The dipole moment μ_z of quartet TiF from density matrices under an energy cap

TiF has a bond of 1.78 Å, with z pointing from Ti to F. Ĥ is the Coulomb Hamiltonian of 9 electrons (22 more are frozen) in 9 orbitals: 8σ² 3π⁴ 9σ¹ 1δ² of Hartree–Fock (ROHF) in def2-TZVP, and the 3 virtual combinations closest to the MINAO space. Its rounded integrals define a finite-basis problem, not the continuum one. Energies are in mEh, with totals counted from E(ROHF) = −947.941 Eh. The spin-averaged Fock levels are 8σ −603 (93% on F), 3π −579 (96% on F), 9σ −99 (99% on Ti), 1δ −38 (100% on Ti), 4π 223 (97% on Ti) and 10σ 266 (92% on Ti). Percentages are uncertified weights of orbitals on atoms and, below, of vectors in excitations i → a of the ROHF determinant (only the largest are listed).

ψ is the lowest of 1472 ⁴A₂ states (in C₂v), and A is the dipole moment μ_z, Σqz over all charges q, about the centre of nuclear charge (in D). Operators are projected on these states. Enclose ⟨A⟩ in ψ by semidefinite programs over the 498 elements of the spin-averaged one- and two-electron density matrices, given the electron number N, the spin S and an upper bound U on the energy. Only the mean of S² is imposed, which is weaker than working in the state of largest S_z. Bounds are rounded outwards. Widths are taken from the printed bounds; other table entries, intermediate steps and diagnostics use unrounded values.

The one-electron matrix of A has the rounded eigenvalues −6.19, −5.96 (×2), 2.48, 2.5 (×2), 2.52 (×2), 5.98, and the frozen electrons add 20.91. Filling the unrounded ones from either end with 6 up spins and 3 down spins gives A₋ = −7.9 ≤ A ≤ A₊ = 50.5. Shell by shell, ROHF gives 20.908 (frozen electrons) − 2×5.773 (8σ) − 4×5.800 (3π) + 5.588 (9σ) + 2×2.500 (1δ) ≈ −3.25. Every state has ⟨O†O⟩ ≥ 0 for O ~ aa (D), a†a† (Q) and a†a (G), and ⟨O†O + OO†⟩ ≥ 0 for aaa (T1) and a†aa (T2). For O ~ a†a that keep its spin and spatial symmetry, the eigenstate ψ also obeys 8 Brillouin equations ⟨[Ĥ, O]⟩ = 0 (B) and, being the lowest, stability, ⟨[O†, [Ĥ, O]]⟩ ≥ 0 (St). So ⟨A⟩ lies between the extremes of A over all density matrices that pass these tests and have ⟨Ĥ⟩ ≤ U; no gap is needed. With U = −15.82, from full CI, verified dual solutions give these intervals, whose widths are in units of 0.356, the distance from ROHF's −3.251 to the uncertified true −2.895:
conditions | largest block | seconds | energy ≥ | ⟨A⟩ | width
D and occupations ≤ 2 | 17 | 0.34 | −5097 | [−7.9, 25.9] | 95
DQ | 17 | 0.41 | −123 | [−4.9, 13.6] | 52
DQG | 25 | 1.0 | −19.4 | [−3.5, −1.9] | 4.5
DQG + B | 25 | 0.95 | −19.4 | [−3.10, −2.21] | 2.5
DQG + T1 + T2 | 196 | 34 | −16.64 | [−3.19, −2.52] | 1.9
DQG + T1 + T2 + B | 196 | 25 | −16.64 | [−3.02, −2.67] | 0.98

B removes 44% of the DQG width. It cannot raise the energy bound, since the relaxed set is closed under orbital rotations. T1 and T2 take the distance from that bound to U from 3.58 to 0.82, for which a square-root law predicts a width of 1.6×√(0.82/3.58) ≈ 0.77; it is 0.67. Keeping occupations between 0 and 2, DQG + B gives [−5.3, −0.1] without D, [−3.3, −0.2] without Q and [−4.0, 13.4] without G.

On states of this N and S, with the squares O†O sorted by O's spin, the DQG certificates read, with rounded multipliers, A + 3.5 ⪰ 0.0946(U − Ĥ) + squares, whose mean in ψ includes 58% from singlet G, 12% from triplet G and 11% from triplet Q; and −1.9 − A ⪰ 0.111(U − Ĥ) + squares, whose mean in ψ includes 75% from singlet G, 7.0% from singlet Q and 6.4% from singlet D. DQG's extreme one-electron density matrices (uncertified) differ most in:
element | of A | at the minimum | in ψ | at the maximum
8σ–10σ | 1.89 | −0.020 | 0.034 | 0.102
9σ–10σ | 1.05 | −0.073 | 0.003 | 0.046
3π–4π | 1.17 | −0.001 | 0.028 | 0.079
9σ | 5.59 | 0.988 | 1.000 | 1.009
The minimum has |⟨[Ĥ, O]⟩| = 76 for the rotation of 8σ into 10σ, and a violated doublet T2 condition, led by a†(4π) a(4π) a(4π). The maximum has |⟨[Ĥ, O]⟩| = 81 for the rotation of 8σ into 10σ, and a violated doublet T2 condition, led by a†(1δ) a(1δ) a(4π).

Looser caps give these intervals, beside the extremes over genuine states under the same cap:
cap U | all ⁴A₂ states (uncertified) | DQG | DQG + B | DQG + B + St
none | – | [−7.9, 50.5] | [−7.0, 50.4] | [−6.9, 33.6]
0 (ROHF) | [−4.3, −1.4] | [−4.4, −0.8] | [−3.7, −1.3] | [−3.7, −1.3]
−14.5 (CISD) | [−3.30, −2.48] | [−3.6, −1.8] | [−3.2, −2.1] | [−3.2, −2.1]
−15.82 (full CI) | [−2.926, −2.864] | [−3.5, −1.9] | [−3.10, −2.21] | [−3.10, −2.21]

Under the ROHF cap, DQG + B gives a narrower interval than perfect knowledge of which density matrices belong to states would. With no cap, B and St leave 69% of DQG's interval, and B alone 98%. The ROHF value, −3.251, is first excluded by DQG + B, and DQG + T1 + T2 + B proves that correlation in this space raises ⟨A⟩ by 0.23 to 0.59 D. ⟨A⟩ is negative, as DQG is the first to prove, so that the F end is the negative one.